23 + 6 + 4 unequal charges on the sphere S² with the inverse-cube repulsion 1/r³

33 classical particles lie on the unit sphere in ℝ³: 23 of kind A with charge q = 1, 6 of kind B with charge q = 2 and 4 of kind C with charge q = 3. A pair at chord distance r has the energy qq′ times 1/r³. Enclose the lowest total energy E₀.

Bounds are rounded outwards (lower ones down, upper ones up). Unless stated otherwise, gaps come from the printed bounds, and shares of the gap are rounded so that they add up.

With t = x·y = 1 − r²/2, two unit charges have f(t) = 1/(2 − 2t)^(3/2). The zonal polynomials of S² are P₁ = t, P₂ = (3t² − 1)/2, P₃ = (5t³ − 3t)/2, P₄ = (35t⁴ − 30t² + 3)/8, … By the addition theorem, Σ_ij z_i z_j P_k(t_ij) ≥ 0 for any weights z.

First take z = q. Then any h = Σ c_k P_k ≤ f with c₁, c₂, … ≥ 0 gives E₀ ≥ [2209c₀ − 83h(1)]/2, as Σq = 47 and Σq² = 83. That is the Delsarte–Yudin problem for M = 2209/83 ≈ 26.614 equal particles. If their low multipoles vanished, a particle's partners would have Σ t^j = M⟨t^j⟩ − 1, with the uniform average ⟨t^j⟩, that is −1, 7.8715, −1, 4.3229, −1, 2.8021, … The best h of degree m touches f at the nodes t of their Gauss or Radau rule, with weights w, and proves 41.5 Σ w f. The table skips some m, and uses the unrounded t and w.
m | t (w) | f(t) | lower bound
1 | −0.039 (25.61) | 0.3338 | 354
2 | −1 (6.37), 0.279 (19.24) | 0.1250, 0.5777 | 494
3 | −0.597 (12.69), 0.509 (12.93) | 0.1751, 1.027 | 643
4 | −1 (2.8), −0.327 (12.94), 0.611 (9.88) | 0.1250, 0.2312, 1.457 | 735
5 | −0.789 (6.91), −0.063 (11.14), 0.682 (7.56) | 0.1477, 0.3225, 1.975 | 811
8 | −1 (0.66), −0.812 (4.29), −0.369 (7.23), 0.216 (7.85), 0.737 (5.58) | 0.1250, 0.1450, 0.2208, 0.5091, 2.625 | 869.7

A single h touches f at the same t for all pairs, whatever their charges. Instead give pairs of the kinds a and b their own h_ab = c_ab + Σ G_k[a, b] P_k ≤ f. If the matrices G_k are positive semidefinite, each multipole term T_k = ½ Σ_ij q_i q_j G_k[a_i, a_j] P_k(t_ij) is nonnegative, and E is a constant plus Σ_pairs qq′(f − h_ab) + Σ T_k. A certificate of degree 3, checked in interval arithmetic, is
h_AA = 0.73 + 1.47 P₁ + 1.2 P₂ + 0.77 P₃
h_AB = 0.72 + 1.36 P₁ + 1.07 P₂ + 0.63 P₃
h_AC = 0.712 + 1.28 P₁ + 0.97 P₂ + 0.53 P₃
h_BB = 0.711 + 1.27 P₁ + 0.96 P₂ + 0.52 P₃
h_BC = 0.694 + 1.19 P₁ + 0.87 P₂ + 0.43 P₃
h_CC = 0.68 + 1.12 P₁ + 0.79 P₂ + 0.37 P₃
The G_k pass an exact positivity test, with determinants 4.5×10⁻⁵, 1.1×10⁻⁵, 8.0×10⁻⁶. The constant is qq′c_ab for each pair, less ½q² Σ_k G_k[a, a] for each particle:
E₀ ≥ 253 × 0.73 + 276 × 0.72 + 276 × 0.712 + 60 × 0.711 + 144 × 0.694 + 54 × 0.68 − 11.5 × 3.44 − 12 × 2.75 − 18 × 2.28 = 645.638.

Semidefinite programs give the best certificates. The middle columns are the dual optimum's nearest shell with at least 0.05 partners, as t (partners), and are uncertified.
degree | A around A | A around B | A around C | B around B | B around C | C around C | lower bound | seconds
1 | −0.007 (22) | −0.028 (23) | −0.049 (23) | −0.05 (5) | −0.072 (6) | −0.094 (3) | 355 | 0.1
2 | 0.322 (16.12) | 0.293 (16.77) | 0.265 (18.74) | 0.263 (4.3) | 0.234 (4.24) | 0.203 (1.9) | 495 | 0.1
3 | 0.56 (11.36) | 0.525 (10.6) | 0.492 (12.06) | 0.488 (3.48) | 0.452 (2.65) | 0.414 (1.67) | 648 | 0.2
6 | 0.784 (5.61) | 0.739 (4.28) | 0.696 (6.04) | 0.687 (2.42) | 0.636 (1.36) | 0.577 (1.09) | 880.3 | 0.4
10 | 0.826 (2.89) | 0.778 (4.84) | 0.742 (7.01) | 0.712 (1.63) | 0.231 (2.02) | 0.193 (2.53) | 931.90 | 0.8
16 | 0.826 (2.66) | 0.78 (5.39) | 0.744 (6.88) | 0.721 (0.93) | 0.273 (3.89) | 0.202 (1.36) | 933.48 | 1.3
24 | 0.826 (2.66) | 0.781 (5.37) | 0.744 (6.88) | 0.72 (0.93) | 0.277 (3.94) | 0.186 (1.35) | 933.54 | 2.7

The best of 800 numerical descents (point group C1) has its nearest pairs in these ranges (up to four in a row).
pairs | t (partners) | energy of all such pairs
A around A | 0.86 to 0.76 (3.22), 0.65 to −1 (18.78) | 280.78
A around B | 0.8 to 0.75 (4.17), 0.63 (0.17), 0.45 to 0.32 (4.5), 0.25 to 0.14 (1.17) | 266.07
A around C | 0.77 to 0.69 (5.25), 0.42 to 0.26 (3.5), 0.12 to 0.02 (2), −0.13 to −0.65 (8.25) | 230.92
B around B | 0.72 to 0.71 (0.67), 0.33 to 0.3 (0.67), −0.01 (0.33), −0.08 (0.67) | 33.72
B around C | 0.69 to 0.64 (1.75), 0.24 to 0.13 (1.75), −0.2 to −0.25 (0.5), −0.32 to −0.35 (0.5) | 109.21
C around C | 0.17 to 0.1 (2), −0.6 (0.5), −0.83 (0.5) | 18.85
So 933.54 ≤ E₀ ≤ 939.55. Relative to the upper bound, the gap is 7.4% with a single h of degree 8, and with matrices 62% at degree 1, 47% at 2, 31% at 3, 6.3% at 6, 0.81% at 10, 0.65% at 16 and 0.64% at 24.

From unrounded values, the last gap comes from f − h on AA pairs (20%), f − h on AB pairs (10%), T₁ (10%), T₉ (8%) and other terms, each no larger (52% in all). In the degree-24 certificate, the top eigenvectors of G₁, G₂, …, times the charges, weight a C 2.23, 2.02, 1.78, 1.51, 1.21, 0.88, 0.48, −0.01 times as much as an A, against the charge ratio 3.